Solvable potentials from below for a well with exponential walls

(a) A particle on the line has H = −d²/dx² + V with V = 2e^(−2x) + 2e^x + 9e^(2x) (ħ²/2m = 1). E₀ < E₁ < … are its levels. Bound the first levels from below, each by its own solvable potential, and enclose the spacing E₁ − E₀.
(b) As in (a), with V = 4e^(−2x) + 2e^x + 9e^(2x).

Bounds are rounded outwards (lower ones down, upper ones up). Percentages and bounds on E₁ − E₀ come from the rounded numbers as printed.

(a) Put y = e^(−x) > 0, so that y′ = −y and V = 2y² + 2/y + 9/y².

By the min–max principle, V ≥ V₀ + C everywhere puts each level at least C above the matching level of V₀. The best V₀ can differ for each n.

Level n = 0. The Morse potential V₀ = 16y²/9 − 20y/3 has levels eₙ = −(2 − n)² for n < 2, and a continuum from 0. Since
  y²(V − V₀ − 31/2) = 2y⁴/9 + 20y³/3 − 31y²/2 + 2y + 9 = y(y − 3/2)²(2y/9 + 22/3) + 6(y − 29/24)² + 23/96 ≥ 0
min–max gives E₀ ≥ −4 + 31/2 = 23/2.

Level n = 1. The Morse potential V₀ = 16y²/9 − 76y/9 has levels eₙ = −(8/3 − n)² for n < 8/3, and a continuum from 0. Since
  y²(V − V₀ − 109/6) = 2y⁴/9 + 76y³/9 − 109y²/6 + 2y + 9 = (y − 4/3)²(2y²/9 + 244y/27 + 8771/2106) + (1445/1053)(y − 55/51)² ≥ 0
min–max gives E₁ ≥ −25/9 + 109/6 = 277/18.

Level n = 2. The Morse potential V₀ = 16y²/9 − 100y/9 has levels eₙ = −(11/3 − n)² for n < 11/3, and a continuum from 0. Since
  y²(V − V₀ − 107/5) = 2y⁴/9 + 100y³/9 − 107y²/5 + 2y + 9 = (y − 6/5)²(2y²/9 + 524y/45 + 467/75) + 22y/125 + 21/625 ≥ 0
min–max gives E₂ ≥ −25/9 + 107/5 = 838/45.

Upper bounds. The eigenvalues of H on any two-dimensional subspace, its Ritz values, lie above E₀ and E₁ in turn. Take φ = y^(9/2) e^(−3y) and the orthogonal χ = (y − 3/2)φ. Matrix elements are taken as (g, Hh) = ∫(g′h′ + Vgh). Averaging over the normalized φ², ⟨yⁿ⁺¹⟩/⟨yⁿ⟩ = (n + 9)/6, so ⟨1/y²⟩ = 9/14, ⟨1/y⟩ = 3/4, ⟨y⟩ = 3/2, ⟨y²⟩ = 5/2, ⟨y³⟩ = 55/12 and ⟨y⁴⟩ = 55/6. Then
  (φ, Hφ) = ⟨11y² − 27y + 81/4 + 2/y + 9/y²⟩ = 55/2 − 81/2 + 81/4 + 3/2 + 81/14 = 407/28
  (φ, Hχ) = ⟨11y³ − 93y²/2 + 261y/4 − 227/8 + 6/y − 27/(2y²)⟩ = 605/12 − 465/4 + 783/8 − 227/8 + 9/2 − 243/28 = −43/84
  (χ, Hχ) = ⟨11y⁴ − 66y³ + 145y² − 133y + 777/16 − 45/(2y) + 81/(4y²)⟩ = 605/6 − 605/2 + 725/2 − 399/2 + 777/16 − 135/8 + 729/56 = 2029/336
  ‖χ‖² = ⟨y² − 3y + 9/4⟩ = 5/2 − 9/2 + 9/4 = 1/4
The Ritz values solve (E − 407/28)(E − 2029/84) = 1849/1764, so E₀ ≤ 1625/84 − √((101/21)² + 1849/1764) < 14.5 and E₁ ≤ 1625/84 + √((101/21)² + 1849/1764) < 24.3.

So 11.5 ≤ E₀ ≤ 14.5 and 15.3 ≤ E₁ ≤ 24.3, which gives 0.8 ≤ E₁ − E₀ ≤ 12.8. Numerically (not certified) the levels are 14.27, 23.56 and 33.65, so the lower bounds 11.5, 15.3 and 18.6 miss by 30%, 89% and 162% of the first spacing.

(b) Put y = e^(−x) > 0, so that y′ = −y and V = 4y² + 2/y + 9/y².

Level n = 0. The Morse potential V₀ = 4y² − 10y has levels eₙ = −(2 − n)² for n < 2, and a continuum from 0. Since
  y²(V − V₀ − 119/6) = 10y³ − 119y²/6 + 2y + 9 = (y − 5/4)²(10y + 69/32) + (289/96)(y − 93/68)² ≥ 0
min–max gives E₀ ≥ −4 + 119/6 = 95/6.

Level n = 1. The Morse potential V₀ = 4y² − 14y has levels eₙ = −(3 − n)² for n < 3, and a continuum from 0. Since
  y²(V − V₀ − 49/2) = 14y³ − 49y²/2 + 2y + 9 = (y − 9/8)²(14y + 7) + y/32 + 9/64 ≥ 0
min–max gives E₁ ≥ −4 + 49/2 = 41/2.

Level n = 2. The Morse potential V₀ = 4y² − 18y has levels eₙ = −(4 − n)² for n < 4, and a continuum from 0. Since
  y²(V − V₀ − 28) = 18y³ − 28y² + 2y + 9 = (y − 1)²(18y + 8) + 1 ≥ 0
min–max gives E₂ ≥ −4 + 28 = 24.

Upper bounds. Take φ = y⁶ e^(−5y) and the orthogonal χ = (y − 6/5)φ. Averaging over the normalized φ², ⟨yⁿ⁺¹⟩/⟨yⁿ⟩ = (n + 12)/10, so ⟨1/y²⟩ = 10/11, ⟨1/y⟩ = 10/11, ⟨y⟩ = 6/5, ⟨y²⟩ = 39/25, ⟨y³⟩ = 273/125 and ⟨y⁴⟩ = 819/250. Then
  (φ, Hφ) = ⟨29y² − 60y + 36 + 2/y + 9/y²⟩ = 1131/25 − 72 + 36 + 20/11 + 90/11 = 481/25
  (φ, Hχ) = ⟨29y³ − 499y²/5 + 114y − 206/5 + 33/(5y) − 54/(5y²)⟩ = 7917/125 − 19461/125 + 684/5 − 206/5 + 6 − 108/11 = −784/1375
  (χ, Hχ) = ⟨29y⁴ − 698y³/5 + 6169y²/25 − 926y/5 + 1401/25 − 468/(25y) + 324/(25y²)⟩ = 23751/250 − 190554/625 + 240591/625 − 5556/25 + 1401/25 − 936/55 + 648/55 = 49869/13750
  ‖χ‖² = ⟨y² − 12y/5 + 36/25⟩ = 39/25 − 72/25 + 36/25 = 3/25
The Ritz values solve (E − 481/25)(E − 16623/550) = 614656/226875, so E₀ ≤ 5441/220 − √((6041/1100)² + 614656/226875) < 19.0 and E₁ ≤ 5441/220 + √((6041/1100)² + 614656/226875) < 30.5.

So 15.8 ≤ E₀ ≤ 19.0 and 20.5 ≤ E₁ ≤ 30.5, which gives 1.5 ≤ E₁ − E₀ ≤ 14.7. Numerically (not certified) the levels are 18.82, 29.69 and 41.38, so the lower bounds 15.8, 20.5 and 24.0 miss by 28%, 85% and 160% of the first spacing.